Barta's bound for the Heisenberg model on a 9-site fragment of the body-centred cubic lattice

For 9 spins 1/2, H = Σ Sᵢ·Sⱼ over 13 bonds: 1–4, 2–4, 2–5, 3–4, 3–5, 3–6, 4–7, 4–8, 5–7, 5–8, 5–9, 6–8, 6–9. Bound the lowest energy E with total Sᶻ = 3/2, and the step from E to the lowest energy with Sᶻ = 5/2.

Bounds are rounded outwards (lower ones down, upper ones up) unless marked “about”. Errors and the step's range come from the printed bounds.

Rotating the sublattice {4,5,6} by π about z (Marshall) makes every exchange element −1/2, so E ≥ min Hψ/ψ for any ψ > 0 on the 84 configurations with 3 spins down. By Lieb–Mattis the ground state has spin (6 − 3)/2 = 3/2, so E is its energy. If a counts antiparallel bonds, ψ = 1 has Hψ/ψ = 3.25 − a. As a is at most 13 and averages 13×2×3×6/(9×8) = 13/2, −9.75 ≤ E ≤ −3.250.

Take ψ = tᵃ with t = 1.29. Exchanging an antiparallel bond's spins adds −½t^(the change in a) to the diagonal energy. The worst configuration at each a:
a | configurations | down spins of the worst | Hψ/ψ
13 | 1 | {4,5,6} | −3.25 − ½(t⁻³ + 3t⁻⁴ + 5t⁻⁵ + 4t⁻⁶) ≥ −5.159
10 | 1 | {4,5,9} | −1.75 − ½(t³ + 2t⁻² + 2t⁻³ + 3t⁻⁴ + 2t⁻⁵) ≥ −4.712
9 | 4 | {3,4,5} | −1.25 − ½(t⁴ + t⁻¹ + 3t⁻² + 4t⁻³) ≥ −4.856
8 | 12 | {2,4,6} | −0.75 − ½(t⁵ + 2t⁻¹ + 5t⁻²) ≥ −4.814
7 | 19 | {3,4,6} | −0.25 − ½(t⁶ + t + 1 + 2t⁻¹ + 2t⁻²) ≥ −5.076
6 | 28 | {2,3,5} | 0.25 − ½(t³ + 3t² + 2t) ≥ −4.610
5 | 14 | {2,5,9} | 0.75 − ½(t⁵ + t³ + 2t² + t) ≥ −4.419
4 | 5 | {1,6,9} | 1.25 − ½(t⁵ + t⁴ + 2t²) ≥ −3.585
So E ≥ −5.159. Raising t worsens the row a = 7, and lowering it a = 13. Numerically, those values of a hold 12% and 51% of the true state's weight.

For comparison, H is the sum of the stars of 3 and 5 bonds around {4,5,6}, with the minima −(3 + 2)/4 and −(5 + 2)/4, so E ≥ −1.25 − 2×1.75 = −4.75.

The eigenvector certifies −4.64212 ≤ E ≤ −4.64211. Barta's and Rayleigh's bounds, each optimized, with parameters counted after symmetry and errors relative to that upper end:
  tᵃ (1 parameter): −5.125 (10%) and −4.406 (5.1%)
  a factor per bond and site (14 parameters): −4.747 (2.3%) and −4.608 (0.73%)
  + pairs at distance 2 (22 parameters): −4.715 (1.6%) and −4.627 (0.33%)
  + all pairs (22 parameters): −4.715 (1.6%) and −4.627 (0.33%)
Rayleigh's best t is about 1.435, and at its unrounded value Barta's bound is about −7.0.

With 2 spins down, such functions give [−2.98943, −2.98942]. So by them alone the step lies between −2.98943 + 4.627 = 1.63757 and −2.98942 + 4.715 = 1.72558. That sector's eigenvector certifies [−2.98943, −2.98942], and the two eigenvectors narrow the difference to [1.65268, 1.6527].